Raising a lower bound a few operators at a time: one C–C σ bond and one C–H σ bond of cycloheptatriene with its C4–H11 bond stretched to 1.70 Å

Cycloheptatriene (C₇H₈, SMILES C1=CC=CC=CC1, with its heavy atoms numbered from the left), with its C4–H11 bond stretched from 1.08 to 1.70 Å. Bond lengths in Å: C3–C4 1.35. We keep 4 electrons in 4 localized RHF/6-31G orbitals, and freeze the other 46. Filled in the mean field: 1 = σ(C3–C4), 2 = σ(C4–H11). Empty: 3 = σ*(C4–H11), 4 = σ*(C3–C4).

Let a_p and b_p remove an up and a down electron from orbital p, and E_pq = a_p†a_q + b_p†b_q. Then H = Σ h_pq E_pq + ½ Σ (pq|rs) (E_pq E_rs − δ_qr E_ps) is defined by these rounded integrals, with h_pq = h_qp and (pq|rs) = (qp|rs) = (rs|pq). Any others are set to zero. That can drop small repulsion integrals, apart from their mean field, which we add to h. With that and the rounding, this H is only a model of the active space. Energies are in millihartree.
h11 = −2330, h22 = −1670, h33 = −1385, h44 = −1035, h12 = −78, h13 = −25, h14 = 123, h23 = −227, h24 = 43, h34 = 64
(11|11) = 751, (11|22) = 354, (11|33) = 398, (11|44) = 682, (22|22) = 518, (22|33) = 518, (22|44) = 355, (33|33) = 556, (33|44) = 401, (44|44) = 672
(12|12) = 16, (13|13) = 22, (14|14) = 147, (23|23) = 163, (24|24) = 15, (34|34) = 23
(11|12) = −9, (11|13) = −19, (11|14) = −6, (11|23) = 123, (11|24) = −31, (11|34) = −5, (22|12) = 24, (22|13) = 27, (22|14) = −62, (22|23) = −2, (22|24) = 2, (22|34) = −7, (33|12) = 20, (33|13) = 23, (33|14) = −82, (33|23) = 14, (33|24) = 2, (44|12) = −8, (44|13) = −16, (44|23) = 126, (44|24) = −24
(12|13) = 18, (12|14) = −16, (12|23) = 10, (12|24) = −8, (12|34) = −13, (13|14) = −10, (13|23) = 2, (13|24) = −10, (13|34) = −18, (14|23) = −41, (14|24) = −11, (14|34) = −11, (23|24) = −6, (23|34) = 6, (24|34) = 16

E₀ is the lowest energy of this finite-basis H for 4 electrons with total spin 0. ⟨H⟩ is linear in the moments γ_pq = ⟨E_pq⟩ and Γ(pq|rs) = ⟨E_pq E_rs⟩ − δ_qr γ_ps, the spin-free one- and two-electron reduced density matrices (RDMs). As H is real, we can take the state to be real, with γ_pq = γ_qp and Γ(pq|rs) = Γ(rs|pq) = Γ(qp|sr). Minimizing ⟨H⟩ over all values of the moments that meet a chosen set of necessary conditions is a semidefinite program, and gives a lower bound (the variational 2-RDM method, or bootstrap).

Our operators are the excitations E_pq, the triplet excitations M_pq = √6 b_p†a_q, the singlet pairs S_pq = b_q a_p + b_p a_q, the triplet pairs T_pq = √6 a_q a_p, the hole pairs S† and T†, and c_p = √2 a_p and c†. The square roots only clear fractions. Averaging a state over all directions of its spin leaves γ and Γ unchanged, so we always do so, for trial states too. Then γ and Γ determine the averages of our operators' products. Normal ordering gives
⟨E_pq†E_rs⟩ = δ_pr γ_qs + Γ(qp|rs)
⟨M_pq†M_rs⟩ = 3δ_pr γ_qs − Γ(qp|rs) − 2Γ(qs|rp)
⟨S_pq†S_rs⟩ = Γ(pr|qs) + Γ(ps|qr)
For holes, add 2δ_pq w_rs + 2δ_rs w_pq − δ_ps w_rq − δ_rq w_ps to each Γ(pq|rs), where w = δ − γ.

The N-representability conditions that we impose are:
- Sum rules, two for the number of electrons and one for the total spin: R = Σ γ_pp − 4, R_pq = Σ_r Γ(pq|rr) − 3γ_pq and V_pq = Σ_r Γ(pr|rq) are zero.
- Box bounds: 0 ≤ γ_pp ≤ 2, 0 ≤ Γ(pp|qq) ≤ 4, and any other γ is within ±1 and Γ within ±2.
- ⟨A†A⟩ ≥ 0 for each single operator A above.
- The square O†O has ⟨O†O⟩ ≥ 0 for every real combination O of the operators in a chosen basis, so that their moment matrix ⟨A†B⟩ is positive semidefinite. It has a block for each type of operator, and the constant 1 counts as type E. Complete blocks give the P (S, T), Q (S†, T†) and G (E, M) conditions.

This H is small enough to diagonalize, so we do that first. To make a trial state, we take the main kets of the exact lowest state, and optimize and round their amplitudes. This trial state, which we don't normalize, gives an upper bound. In its kets, pq creates the singlet pair a_p†b_q† + a_q†b_p†, and pp creates a_p†b_p†.
ψ = 500|11 22⟩ − 101|11 33⟩ − 29|22 44⟩ + 6|11 34⟩ + 6|33 44⟩ + 5|14 23⟩ + 4|11 23⟩ − 4|12 34⟩ − 4|22 33⟩ − 3|11 44⟩ − 3|12 33⟩ − 3|12 44⟩ + 3|22 34⟩
Its energy is U ≈ −5391.398, and its correlation energy, counted from its first ket, is 44. The orbitals hold 1.99, 1.92, 0.08 and 0.01 electrons. By the gap we mean U minus the lower bound, and by a gain or loss a rise or fall of the lower bound. We also solve with complete blocks beforehand, and use that bound and E₀ to judge our progress and decide when to stop.

We start with an empty basis. The bound is then −10189.

At each step we look for single operators or small groups that would rule out the current minimizer, and shortlist them, mainly by cheap estimates that use ψ. We try each candidate by solving again, and keep the one that raises the bound most per operator. Those that we show or work through are picked afterwards: the winner, and a sample that favours large gains and violations. Choices are made before rounding, and ties or very near ties are broken arbitrarily. Gains, losses and computed bounds follow from the rounded gaps, so a very small gain or loss shows as zero. Moments, matrix entries, weights and other diagnostics are each rounded from unrounded values, so they can disagree in the last digits, or show as zero when small. Numbers are computed in floating point unless they are called proved. Proved bounds are rounded outwards, and the windows between them come from the printed numbers, as do percentages. By the minimizer we mean the optimal moments, taken near their analytic centre if they aren't unique.

The dual solution is a certificate: it writes ⟨H⟩ as the bound plus nonnegative terms, such as weighted squares. A term's slack is its value in ψ, so the slacks add up to the gap and show where the bound, or ψ, falls short. In a tight certificate, an operator's square can therefore have a large weight only if the operator nearly annihilates ψ. A certificate's split into squares isn't unique, so squares that we quote in different places can come from different splits.

Step 1. The gap is 4798. We try 22 candidates, and show 11.
Terms with most slack, taking at most one from each block: 147(2 + Γ(14|14)) has 277; 163(2 + Γ(23|23)) has 263.
(a) The minimizer has Γ(11|23) = −2 (0.02 in ψ; coefficient 246 in ⟨H⟩, counting every term with this moment) and Γ(12|31) = −2 (−0.01 in ψ; coefficient 36 in ⟨H⟩). For A = S12† and B = S13†,
⟨A†A⟩ = 2 − γ11 − γ22 + Γ(11|22) + Γ(12|21) = 0
⟨A†B⟩ = −γ23 + Γ(11|23) + Γ(12|31) = −4, ⟨B†B⟩ = 2 − γ11 − γ33 + Γ(11|33) + Γ(13|31) = 0
So O = A + B has ⟨O†O⟩ = −8.0, against 0.01 in ψ.
Adding S12† and S13† would constrain Γ(11|23) and Γ(12|31), whose box-bound terms have slack 192 + 173 = 365. They gain 478.
(b) The minimizer has Γ(11|12) = 2 (0.00 in ψ; coefficient −18 in ⟨H⟩) and Γ(13|22) = −2 (0.00 in ψ; coefficient 54 in ⟨H⟩). For A = M11, B = M21 and C = M23,
⟨A†A⟩ = 3γ11 − 3Γ(11|11) = 0
⟨A†B⟩ = −3Γ(11|12) = −6, ⟨B†B⟩ = 3γ11 − 2Γ(11|22) − Γ(12|21) = 0
⟨A†C⟩ = −Γ(11|23) − 2Γ(12|31) = 6, ⟨B†C⟩ = 3γ13 − Γ(12|23) − 2Γ(13|22) = 6, ⟨C†C⟩ = 3γ33 − 2Γ(22|33) − Γ(23|32) = 0
So O = A + B − C has ⟨O†O⟩ = −36, against 0.5 in ψ.
Adding M11, M21 and M23 would constrain Γ(11|23), Γ(12|31), Γ(11|12), Γ(13|22) and Γ(12|23), whose box-bound terms have slack 192 + 173 + 93 + 75 + 47 = 580. They gain 830.
(c) The minimizer has Γ(12|22) = −2 (0.00 in ψ; coefficient 48 in ⟨H⟩) and Γ(22|24) = −2 (0.00 in ψ; coefficient 4 in ⟨H⟩). For A = M21, B = M22 and C = M24,
⟨A†A⟩ = 3γ11 − 2Γ(11|22) − Γ(12|21) = 0
⟨A†B⟩ = 3γ12 − 3Γ(12|22) = 9, ⟨B†B⟩ = 3γ22 − 3Γ(22|22) = 0
⟨A†C⟩ = 3γ14 − Γ(12|24) − 2Γ(14|22) = −6, ⟨B†C⟩ = 3γ24 − 3Γ(22|24) = 6, ⟨C†C⟩ = 3γ44 − 2Γ(22|44) − Γ(24|42) = 0
So O = A − B + 0.9C has ⟨O†O⟩ = −40, against 0.2 in ψ.
Adding M21, M22 and M24 would constrain Γ(14|22), Γ(12|24), Γ(22|24), Γ(12|22) and γ12, whose box-bound terms have slack 84 + 83 + 71 + 39 + 36 = 313. They gain 448.
Gains from other candidates: M11 and M32 → 443; M13 and M43 → 246; M14 and M33 → 318; M21 and M22 → 90; M23 and M44 → 466; M24 and M34 → 302; S24 and S34 → 430; S24† and S34† → 449.
We keep M11, M21 and M23. The new certificate has M21 in the square of M23 − 0.88 M21 − 0.59 M11, with weight 21.

In tables, O combines the new operators, and perhaps some already in the basis, so that its square has a negative average at the minimizer.

Step 2. The gap is 3968. We try 22 candidates, and show 6.
The off-diagonal moments that lower the minimizer's energy most, relative to ψ, are Γ(23|44) = −2 (0.00 in ψ; coefficient 252 in ⟨H⟩), Γ(11|23) = −2 (0.02 in ψ; coefficient 246 in ⟨H⟩), Γ(14|33) = 2 (0.00 in ψ; coefficient −164 in ⟨H⟩) and Γ(14|14) = −2 (−0.12 in ψ; coefficient 147 in ⟨H⟩).
The minimizer has Γ(22|34) = 2 (0.00 in ψ; coefficient −14 in ⟨H⟩), γ34 = −1 (0.00 in ψ; coefficient 128 in ⟨H⟩), Γ(23|42) = 2 (0.00 in ψ; coefficient −12 in ⟨H⟩), γ33 = 0, γ44 = 0, Γ(22|33) = 0, Γ(22|44) = 0, Γ(23|32) = 0 and Γ(24|42) = 0. For O = M23 + M24,
⟨O†O⟩ = [3γ33 − 2Γ(22|33) − Γ(23|32)] + [3γ44 − 2Γ(22|44) − Γ(24|42)] + 2[3γ34 − 2Γ(22|34) − Γ(23|42)] = 0.00 + 0.00 − 18.00 = −18.00, against 0.2 in ψ.
Adding M24 would constrain γ34, Γ(14|22), Γ(12|24), Γ(11|24) and 3 more, whose box-bound terms have slack 98 + 84 + 83 + 67 + 85 = 417. It gains 424.
Other candidates:
add | O | ⟨O†O⟩ | in ψ | gain
E24, E33, E34 | E33 + E34 + 0.9 E24 | −13 | 0.1 | 480
E24, E34 | E24 + E34 | −4.0 | 0.01 | 341
M44 | M21 + M44 | −12 | 0.2 | 604
S13, S24, S34 | S13 − S24 − S34 | −24 | 0.1 | 847
S24, S34 | S24 + S34 | −8.0 | 0.01 | 403
We keep M44, which flips the spin in σ*(C3–C4). The new certificate has M44 in the square of M44 − 0.88 M23 + 0.78 M11 + 0.13 M21, with weight 53, and its cross terms with M44 supply −14 of the coefficient −16 of Γ(12|44) in ⟨H⟩.

Step 3. The gap is 3364. We try 22 candidates, and show 10.
The minimizer has Γ(11|14) = −2 (0.00 in ψ; coefficient −12 in ⟨H⟩), γ11 = 2, γ14 = 0, γ44 = 0, Γ(11|11) = 2, Γ(11|44) = 0 and Γ(14|41) = 0. For O = M11 − M14,
⟨O†O⟩ = [3γ11 − 3Γ(11|11)] + [3γ44 − 2Γ(11|44) − Γ(14|41)] − 2[3γ14 − 3Γ(11|14)] = 0.00 + 0.00 − 12.00 = −12.00, against less than 0.1 in ψ.
Adding M14 would constrain Γ(14|32), Γ(14|44), Γ(11|14), Γ(12|14) and Γ(12|34), whose box-bound terms have slack 165 + 113 + 89 + 64 + 52 = 483. It gains 678.
Other candidates:
add | O | ⟨O†O⟩ | in ψ | gain
E23, E32 | E23 + 0.6 E32 | −1.7 | 0.31 | 274
M22 | M21 − M22 | −12 | 0.2 | 72
M24 | M23 + M24 | −18 | 0.2 | 508
M33 | M21 + M33 | −12 | 0.2 | 72
M41 | M11 − M21 − M41 | −18 | 6.2 | 669
M42 | M11 + M21 + M42 | −18 | 6.0 | 281
S13, S24 | S13 − S24 | −8.0 | 0.09 | 104
S13, S34 | S13 − S34 | −8.0 | 0.08 | 340
S13†, S24† | S13† − S24† | −8.0 | 0.09 | 104
We keep M14, which moves an electron from σ*(C3–C4) to σ(C3–C4) and flips its spin. Since M14 puts an electron into the nearly full σ(C3–C4), it nearly annihilates ψ, and its square averages to only 0.021 there. The new certificate has M14 in the square of M14 − 0.79 M44 − 0.73 M11 + 0.2 M23 + …, with weight 33, and its cross terms with M14 supply all of the coefficient −26 of Γ(12|34) in ⟨H⟩.

Step 4. The gap is 2686. We try 22 candidates, and show 13.
Terms with most slack: 147(2 + Γ(14|14)) has 277; 163(2 + Γ(23|23)) has 263.
(a) The minimizer has Γ(14|34) = 2 (0.00 in ψ; coefficient −22 in ⟨H⟩), γ33 = 0, γ44 = 0, Γ(11|44) = 0, Γ(14|41) = 0, Γ(33|44) = 0 and Γ(34|43) = 0. For O = M14 + M43,
⟨O†O⟩ = [3γ44 − 2Γ(11|44) − Γ(14|41)] + [3γ33 − 2Γ(33|44) − Γ(34|43)] − 6Γ(14|34) = 0.00 + 0.00 − 12.00 = −12.00, against 0.3 in ψ.
Adding M43 would constrain γ34, Γ(24|33), Γ(12|43), Γ(14|34) and 4 more, whose box-bound terms have slack 98 + 65 + 52 + 44 + 130 = 389. It gains 232.
(b) The minimizer has Γ(22|34) = 2 (0.00 in ψ; coefficient −14 in ⟨H⟩), γ34 = −1 (0.00 in ψ; coefficient 128 in ⟨H⟩), Γ(23|42) = 2 (0.00 in ψ; coefficient −12 in ⟨H⟩), Γ(22|33) = 0, Γ(22|44) = 0, Γ(23|32) = 0 and Γ(24|42) = 0. For O = M23 + M24,
⟨O†O⟩ = [3γ33 − 2Γ(22|33) − Γ(23|32)] + [3γ44 − 2Γ(22|44) − Γ(24|42)] + 2[3γ34 − 2Γ(22|34) − Γ(23|42)] = 0.00 + 0.00 − 18.00 = −18.00, against 0.2 in ψ.
Adding M24 would constrain γ34, Γ(12|44), Γ(11|24), Γ(12|41) and 5 more, whose box-bound terms have slack 98 + 87 + 67 + 58 + 88 = 398. It gains 466.
(c) The minimizer has Γ(14|14) = −2 (−0.12 in ψ; coefficient 147 in ⟨H⟩) and Γ(11|24) = 2 (0.00 in ψ; coefficient −62 in ⟨H⟩). For A = M14, B = M21 and C = M41,
⟨A†A⟩ = 3γ44 − 2Γ(11|44) − Γ(14|41) = 0
⟨A†B⟩ = −3Γ(12|14) = 0, ⟨B†B⟩ = 3γ11 − 2Γ(11|22) − Γ(12|21) = 0
⟨A†C⟩ = −3Γ(14|14) = 6, ⟨B†C⟩ = −2Γ(11|24) − Γ(12|41) = −6, ⟨C†C⟩ = 3γ11 − 2Γ(11|44) − Γ(14|41) = 6
So O = A − B − C has ⟨O†O⟩ = −18, against 5.5 in ψ.
Adding M41 would constrain Γ(14|14), Γ(14|23), Γ(11|24), Γ(12|41) and Γ(13|24), whose box-bound terms have slack 277 + 160 + 67 + 58 + 40 = 602. It gains 427.
Gains from other candidates: E23 and E32 → 273; M13, M24 and M33 → 1002; M31 → 110; M32 → 369; M34 → 248; M42 → 321; S13 and S33 → 168; S22 and S33 → 277; S11† and S44† → 283; S22† and S33† → 277.
We keep M24, which moves an electron from σ*(C3–C4) to σ(C4–H11) and flips its spin. Since M24 takes an electron from the nearly empty σ*(C3–C4), it nearly annihilates ψ, and its square averages to only 0.0039 there. The new certificate has M24 in the square of M24 + 0.2 M11 + 0.19 M14 + 0.08 M23 + …, with weight 82, and its cross terms with M24 supply 38 of the coefficient 128 of γ34 in ⟨H⟩.

Step 5. The gap is 2220. We try 22 candidates.
Off the diagonal, the energy is lowered most by Γ(23|44) = −2 (0.00 in ψ; coefficient 252 in ⟨H⟩), Γ(14|14) = −2 (−0.12 in ψ; coefficient 147 in ⟨H⟩) and Γ(23|23) = −2 (−0.39 in ψ; coefficient 163 in ⟨H⟩).
As a check, we then solve for each operator not yet in block M, with these gains: M12 → 212; M13 → 322; M22 → 84; M31 → 258; M32 → 392; M33 → 84; M34 → 268; M41 → 387; M42 → 141; M43 → 260.
The best of these is also the best of our candidates. We keep M32, which moves an electron from σ(C4–H11) to σ*(C4–H11) and flips its spin. To see why M23 and M32 go together, note that M23|11 33⟩ = −M32|11 22⟩. These kets have amplitudes −101 and 500 in ψ, so they cancel in M23 − 0.2 M32. Its square averages to 0.0015 in ψ, against 0.24 for M23 alone. The new certificate has M32 in the square of M23 − 0.7 M44 − 0.52 M11 − 0.35 M32 + …, with weight 77, and its cross terms with M32 supply all of the coefficient 163 of Γ(23|23) in ⟨H⟩.

Step 6. The gap is 1828. We try 22 candidates, and show 10.
(a) The minimizer has Γ(14|14) = −2 (−0.12 in ψ; coefficient 147 in ⟨H⟩), γ11 = 2.00, γ44 = 0.00 and Γ(14|41) = 0. For O = E14 + 0.6 E41,
⟨O†O⟩ = [γ44 + Γ(14|41)] + 0.36[γ11 + Γ(14|41)] + 1.2Γ(14|14) = 0.00 + 0.72 − 2.40 = −1.68, against 0.59 in ψ.
Adding E14 and E41 would constrain Γ(14|14), whose box-bound term has slack 277. They gain 263.
(b) The minimizer has Γ(11|34) = 2 (−0.01 in ψ; coefficient −10 in ⟨H⟩), γ34 = −1 (0.00 in ψ; coefficient 128 in ⟨H⟩), Γ(13|41) = 2 (0.00 in ψ; coefficient −20 in ⟨H⟩), γ33 = 0.18, Γ(11|33) = 0.35, Γ(11|44) = 0 and Γ(13|31) = −0.17. For O = M13 + M14,
⟨O†O⟩ = [3γ33 − 2Γ(11|33) − Γ(13|31)] + [3γ44 − 2Γ(11|44) − Γ(14|41)] + 2[3γ34 − 2Γ(11|34) − Γ(13|41)] = 0.01 + 0.00 − 18.00 = −17.99, against less than 0.1 in ψ.
Adding M13 would constrain γ34, Γ(12|13), Γ(12|43), Γ(13|42) and 6 more, whose box-bound terms have slack 102 + 72 + 52 + 40 + 108 = 374. It gains 342.
(c) The minimizer has Γ(11|11) = 1.99 and Γ(44|44) = 0.00. For O = S44 + 0.6 S11,
⟨O†O⟩ = 2Γ(44|44) + 0.72Γ(11|11) + 2.4Γ(14|14) = 0.00 + 1.43 − 4.80 = −3.37, against 1.2 in ψ.
Adding S11 and S44 would constrain Γ(14|14), whose box-bound term has slack 277. They gain 273.
Gains from other candidates: E13 and E33 → 161; M22 → 85; M41 → 322; M42 → 126; M43 → 273; S23, S33 and S44 → 174; S11† and S44† → 275.
We keep M13, which moves an electron from σ*(C4–H11) to σ(C3–C4) and flips its spin.

Step 7. The gap is 1486. We try 22 candidates, and show 9.
Terms with most slack: 147(2 + Γ(14|14)) has 277; 72(2 − Γ(14|23)) has 140.
Off the diagonal, the energy is lowered most by Γ(23|44) = −2 (0.00 in ψ; coefficient 252 in ⟨H⟩), Γ(14|14) = −2 (−0.12 in ψ; coefficient 147 in ⟨H⟩), γ14 = −1 (0.00 in ψ; coefficient 246 in ⟨H⟩) and Γ(14|32) = 2 (−0.01 in ψ; coefficient −82 in ⟨H⟩).
add | O | ⟨O†O⟩ | in ψ | gain
E14, E23, E41 | E14 − E23 + 0.7 E41 | −8.5 | 0.85 | 506
M12 | M12 + M24 | −12 | <0.1 | 202
M34 | M13 + M34 | −12 | <0.1 | 353
M41 | M13 + M24 + M41 | −18 | 5.8 | 360
M43 | M24 − M43 | −12 | 0.2 | 168
S11, S33, S44 | S33 + S44 + 0.7 S11 | −17 | 1.8 | 352
S11†, S44† | S11† + 0.6 S44† | −3.4 | 1.2 | 274
T13, T24 | T24 + 0.9 T13 | −5.1 | 0.26 | 132
T12†, T14†, T23† | T12† − T14† − 0.9 T23† | −19 | <0.1 | 200
We keep M41, which moves an electron from σ(C3–C4) to σ*(C3–C4) and flips its spin.

Step 8. The gap is 1126. We try 22 candidates, and show 7.
add | O | ⟨O†O⟩ | in ψ | gain
E14, E23 | E14 − E23 | −3.8 | 0.12 | 132
E23, E24, E33 | E23 + E24 + E33 | −12 | 0.2 | 138
M34 | M13 + M34 | −12 | <0.1 | 403
M43 | M24 − M43 | −12 | 0.2 | 169
T23, T34 | T23 − T34 | −7.9 | <0.01 | 84
T12†, T14†, T23† | T12† − T14† − 0.9 T23† | −19 | <0.1 | 199
T13†, T24† | T13† + 0.9 T24† | −5.1 | 0.26 | 123
We keep M34, which moves an electron from σ*(C3–C4) to σ*(C4–H11) and flips its spin. The new certificate has M34 in the square of M34 + 0.19 M21 + 0.14 M14 + 0.05 M13 + …, with weight 123, and its cross terms with M34 supply all of the coefficient −36 of Γ(13|43) in ⟨H⟩.

Step 9. The gap is 723. We try 22 candidates, and show 9.
Terms with most slack: 72(2 − Γ(14|23)) has 140; 102(1 + γ34) has 101; 43(2 + Γ(24|33)) has 86.
Off the diagonal, the energy is lowered most by Γ(14|23) = 2 (0.05 in ψ; coefficient −82 in ⟨H⟩), γ12 = 1 (0.00 in ψ; coefficient −156 in ⟨H⟩) and γ34 = −1 (0.00 in ψ; coefficient 128 in ⟨H⟩).
add | O | ⟨O†O⟩ | in ψ | gain
E23, E41 | E23 − 0.7 E41 | −1.7 | 1.0 | 93
E43, E44 | E43 + E44 | −1.8 | 0.08 | 85
M12 | M12 + M24 | −12 | <0.1 | 212
M42 | M24 + M34 − M42 | −19 | 5.7 | 305
M43 | M24 − M43 | −12 | 0.2 | 282
S23, S33, S44 | S23 + S33 + S44 | −24 | 0.2 | 171
S23, S44 | S23 + S44 | −8.0 | 0.02 | 64
T23†, T24† | T23† − 0.9 T24† | −5.0 | 0.17 | 98
c3, c4 | c4 + 0.9 c3 | −1.6 | 0.06 | 90
We keep M42, which moves an electron from σ(C4–H11) to σ*(C3–C4) and flips its spin. The new certificate has M42 in the square of M13 + 0.88 M11 + 0.6 M44 + 0.56 M42 − 0.22 M34 + …, with weight 43, and its cross terms with M42 supply all of the coefficient 32 of Γ(24|34) in ⟨H⟩.

Steps 10 to 17, showing only what we keep:
step | gap | add | O | ⟨O†O⟩ | in ψ | gain
10 | 418 | M22 | M22 + M23 | −12 | 0.2 | 189
11 | 229.1 | M43 | M34 − M43 | −12 | 0.3 | 104.8
12 | 124.3 | M31 | M13 − 0.7 M31 | −5.6 | 2.8 | 53.5
13 | 70.8 | M12 | M12 − M21 | −12 | 0.3 | 42.9
14 | 27.94 | E14, E23, E32 | E14 − 0.7 E23 − 0.4 E32 | −0.27 | 0.11 | 11.73
15 | 16.21 | E41 | E14 − 0.9 E23 − 0.3 E32 + 0.2 E41 | −0.066 | 0.045 | 3.57
16 | 12.64 | S11†, S22†, S33†, S44† | S11† + S22† + 0.2 S33† + 0.1 S44† | −0.16 | 0.008 | 3.79
17 | 8.85 | E11, E22, E33, E44 | E33 − E44 − 0.9 E11 + 0.9 E22 | −0.042 | 0.0047 | 3.40

With 27 operators added, the bound is −5396.85 and the gap is 5.45. We stop here to keep the program small.

If a square averages to −v at the minimizer, forcing it up to zero should raise the bound by about kv²/2, where k is its stiffness. A new operator often gains more than that, since it allows other squares too. One extra solve gives the stiffness of every square: 1/k = gᵀ(∇²Φ)⁻¹g, where g is the gradient of that average with respect to the independent moments, and Φ = −μ Σ log det is the interior-point solver's barrier, summed over the blocks and scalar inequalities, at the central path's point with μ = gap/200. These estimates can be a poor guide, so we leave them out at steps where box bounds account for much of the gap.

To judge what completing one block would gain, we can add up kv²/2 over the negative eigenvectors that it would have at the last minimizer:
block | lowest eigenvalue | Σ kv²/2 | gain
E | −0.015 | 1.3 | 3.11
M | 0 | 0 | 0.00
S | −0.056 | 1.8 | 1.82
S† | −0.029 | 0.89 | 1.50
T | −0.018 | 0.89 | 1.21
T† | −0.018 | 0.89 | 1.21
Completing every block, which gives all of P, Q and G, would leave a gap of 0.871. Adding the T1 and T2 conditions as well, ⟨O†O + OO†⟩ ≥ 0 for every cubic O, would leave 0.085.

To see which of the first 16 choices still matter, we take each out of the final basis in turn:
operators | gain when added | loss if removed now
M11, M21, M23 | 830 | 444
M44 | 604 | 5.74
M14 | 678 | 9.83
M24 | 466 | 46.8
M32 | 392 | 5.64
M13 | 342 | 59.5
M41 | 360 | 4.29
M34 | 403 | 37.6
M42 | 305 | 2.55
M22 | 189 | 1.43
M43 | 104.8 | 26.1
M31 | 53.5 | 2.11
M12 | 42.9 | 6.43
E14, E23, E32 | 11.73 | 20.00
E41 | 3.57 | 5.18
S11†, S22†, S33†, S44† | 3.79 | 2.20

Every eigenstate is also stationary, with ⟨[H, E_pq]⟩ = 0, which is linear in the same moments.
This is what the most violated of these conditions would have gained at step 1, where the gap was 4798 and our choice gained 830:
condition | value at the minimizer | gain
⟨[H, E12]⟩ = 0 | 1390 | 95
⟨[H, E13]⟩ = 0 | 2708 | 281
⟨[H, E23]⟩ = 0 | 342 | 156
⟨[H, E24]⟩ = 0 | −3963 | 241
⟨[H, E34]⟩ = 0 | 1540 | 22
Imposing them for all p and q gains 844 at that step, 0.40 with the final basis, and 0.000 with complete blocks.

For a proof in whole numbers, we take the conditions that we chose, and leave out operators or split blocks wherever that loses little. We then search for whole numbers near their sum-of-squares certificate for 100⟨H⟩, by lattice reduction and simulated annealing, having found nothing good enough for 4⟨H⟩, 10⟨H⟩, 20⟨H⟩ or 40⟨H⟩. Each Gram matrix Z below is given by its lower triangle. It is positive semidefinite, since in Gaussian elimination every pivot is positive, and so Σ Z_AB ⟨A†B⟩ ≥ 0.

E14: 43896
E23: −3721 18646
E44: 6094 4614 14263
E33: −6225 −1465 −12186 10779
E11: 5006 1392 11816 −10451 10162
E22: −4953 −1581 −11837 10443 −10154 10148
E32: −2394 4088 755 −83 112 −154 954
E41: 3111 −888 244 −362 282 −272 −302 242
Pivots: 43896, 18331, 11981, 8.8, 1.5, 0.02, 0.005, 0.12

M14: 20727
M44: 1057 12244
M11: 860 5372 9157
M22: −500 851 835 5027
M24: 2250 871 390 −201 4356
M12: 1169 −548 1158 874 286 3932
M23: 881 −3456 −2086 573 522 −435 3837
M13: 249 −27 1522 6 532 −1621 793 2077
M34: 1767 −1594 −342 −146 694 168 −302 616 1605
M21: 617 482 668 −148 −96 1124 −521 −645 −140 442
M43: 476 1594 610 80 −562 −242 −469 −55 −342 65 348
M32: 352 794 479 −102 44 69 −754 −113 116 102 102 165
M41: −1315 −117 −70 46 −44 −84 42 25 −109 −56 −53 −40 88
M42: 411 −157 −23 48 −68 −31 156 69 29 −19 7 −23 −25 19
M31: 308 −20 −122 −21 143 45 46 −50 20 12 −16 0 −17 2 11
Pivots: 20727, 12190, 6792, 4919, 4057, 3396, 2312, 458, 66, 0.66, 0.23, 0.01, 0.01, 0.05, 0.02

S22†: 3973
S11†: 2086 1153
S33†: 900 475 204
S44†: 273 147 62 19
Pivots: 3973, 58, 0.02, 0.009

Sum rules: −129570 R + 46103 R11 + 7170 R12 + 3562 R13 − 3366 R14 + 20023 R22 + 11942 R23 − 1012 R24 + 18775 R33 + 464 R34 + 49603 R44 + 6450 V11 + 1986 V12 + 1038 V13 − 3670 V14 + 2864 V22 − 6046 V23 + 494 V24 − 2162 V33 − 464 V34 + 6415 V44
Subtract the averages of all these from 100⟨H⟩. For example, these coefficients of 100⟨H⟩ split as follows:
γ23: −45400 = −3328 (E) − 6246 (M) − 35826 (sum rules)
Γ(11|23): 24600 = 3008 (E) + 9650 (M) + 11942 (sum rules)
Γ(12|21): 1600 = −7714 (M) + 9314 (sum rules)
Γ(14|14): 14700 = 6222 (E) + 7890 (M) + 588 (S†)
Γ(23|23): 16300 = 8176 (E) + 4524 (M) + 3600 (S†)
The remainder is −539676 − 7γ11 − 2γ13 + 2γ24 + 2γ34 − 2Γ(11|24) + 1236Γ(11|44) − 2Γ(12|14) − 2Γ(12|23) + 2Γ(12|32) + 2Γ(12|33) + 2Γ(12|42) + 2Γ(12|43) − 2Γ(12|44) − 2Γ(13|14) − 2Γ(13|23) + 2Γ(14|24) + 2Γ(14|34) + 2Γ(14|43) + 120Γ(22|33) − 2Γ(23|42) + 2Γ(24|34) + 2Γ(24|44) + 13Γ(44|44), which by the box bounds is at least −539760.
So E₀ ≥ −539760/100. The computed bound was −5396.85, so this shorter proof gives up 0.75.

With the trial state, we have proved −5397.60 ≤ E₀ ≤ −5391.39, a window of 6.21, or 14% of ψ's correlation energy. Our earlier diagonalization gave E₀ ≈ −5391.48, so the lower bound is off by 6.12 and the upper by 0.09.